Dicke model of 4 + 5 qubits

Qubits with Pauli matrices X, Y, Z form groups of N = 4 and 5, and Σₛ sums over group s. They couple to an untruncated mode through q = a + a† and yₛ = ΣₛXᵢ/√Nₛ. In units of a's quantum,
H = a†a + 0.125Σ₁Zᵢ + 0.75Σ₂Zᵢ + 0.2qy₁ + 0.2qy₂.
Enclose the ground energy E over all spin sectors, and ⟨q²⟩.

Bounds and percentage ranges are rounded outwards (lower ends down, upper ends up), and product states' energies are rounded up. Gaps and percentage errors come from the printed numbers.

With |A|² = A†A, a†a = |a − a†|²/4 + q²/4 − 1/2, so the commuting coordinates x = (q, y₁, y₂) have the potential xᵀKx/4, with K = [1, 0.4, 0.4; 0.4, 0, 0; 0.4, 0, 0]. The qubits' splittings are Δ = 0.25, 1.5. If each group were an oscillator (Holstein–Primakoff), the squared frequencies would be the eigenvalues of diag(1, 0.25, 1.5)(K + diag(0, 0.25, 1.5)), so z³ − 3.3125z² + 2.173125z − 0.035625 = 0 and z ≈ 0.0168, 0.875, 2.42. The unrounded roots estimate E as (Σ√z − 2.75)/2 − 4.25 ≈ −4.31454. A product state with ⟨X⟩ = 0, 0, and each mode in its best Gaussian state, gives E ≤ −4.25000. Ritz's method on 930 permutation-symmetric states about it gives E ≤ −4.30865, a gain of C ≈ 0.0587.

From below, subtract |A|²/4 for one operator A on each mode and each qubit, as if the ground state were a Gaussian in x.
For a: A = (a − a†) + 0.965q + 0.352y₁ + 0.164y₂. Its commutator leaves (0.965 − 1)/2 = −0.0175.
For a qubit of group 1: A = −icY + 0.542(X − y₁/√4) + (0.166q + 0.409y₁ − 0.016y₂)/√4. Its own X has the weight 0.542 + (0.409 − 0.542)/4 = 0.50875, so c = 0.25/0.50875 ≈ 0.49140 makes the commutator supply 0.125Z. In the sum over the group, Σ(X − y/√N)² = N − y² and its cross terms cancel, so the group costs 4(c² + 0.542²)/4 ≤ 0.53524.
For a qubit of group 2: A = −icY + 1.23(X − y₂/√5) + (0.2q − 0.042y₁ + 1.218y₂)/√5. Its own X has the weight 1.23 + (1.218 − 1.23)/5 = 1.2276, so c = 1.5/1.2276 ≈ 1.221896, and the cost is 5(c² + 1.23²)/4 ≤ 3.75742.
Let W's rows be the linear forms in x that end each A. What is left of K is
K + diag(0, 0.542², 1.23²) − WᵀW = [0.001219, 0.000826, 0.000796; 0.000826, 0.000815, −0.000028; 0.000796, −0.000028, 0.002224].
That is positive semidefinite, with the nonzero pivots 0.0012, 2.6e-4, 4.4e-4, so E ≥ −0.0175 − 0.53524 − 3.75742 = −4.31016.

With more digits, and with parts of W left out:
restriction | lower bound | gap/C | time
no x in the mode's A (adiabatic) | −4.751 | 7.5 | 10 ms
W diagonal | −4.768 | 7.8 | 10 ms
no q in the qubits' A | −4.343 | 0.59 | 10 ms
no y in the mode's A | −4.449 | 2.4 | 10 ms
no restriction | −4.30922 | 0.0097 | 10 ms
The oscillator estimate is too low by 9.0% to 11% of C.

Re-optimized squares give H + 0.01q² ≥ −4.29679 and H − 0.01q² ≥ −4.32212. Subtracting E ≤ −4.30865 and dividing shows 1.186 ≤ ⟨q²⟩ ≤ 1.347 in the ground state, where a's vacuum has 1.

With one thing changed, and C taken afresh in each row:
change | product state's ⟨X⟩ | its energy | oscillator estimate | E | gap/C
mode–qubit couplings × 0.25 | 0, 0 | −4.2500000 | −4.2530377 | [−4.2530322, −4.2530314] | 2.6e-4
× 0.5 | 0, 0 | −4.250000 | −4.262650 | [−4.262539, −4.262528] | 8.8e-4
× 0.75 | 0, 0 | −4.250000 | −4.280830 | [−4.280012, −4.279927] | 0.0028
× 1.5 | 0.847, 0.231 | −4.354 | unstable | [−4.464, −4.447] | 0.18
× 2 | 0.969, 0.505 | −4.865 | unstable | [−4.966, −4.924] | 0.71
each N × 4 | 0, 0 | −17.00000 | −17.06454 | [−17.06281, −17.06247] | 0.0054
each N × 20 | 0, 0 | −85.00000 | −85.06454 | [−85.06417, −85.06405] | 0.0019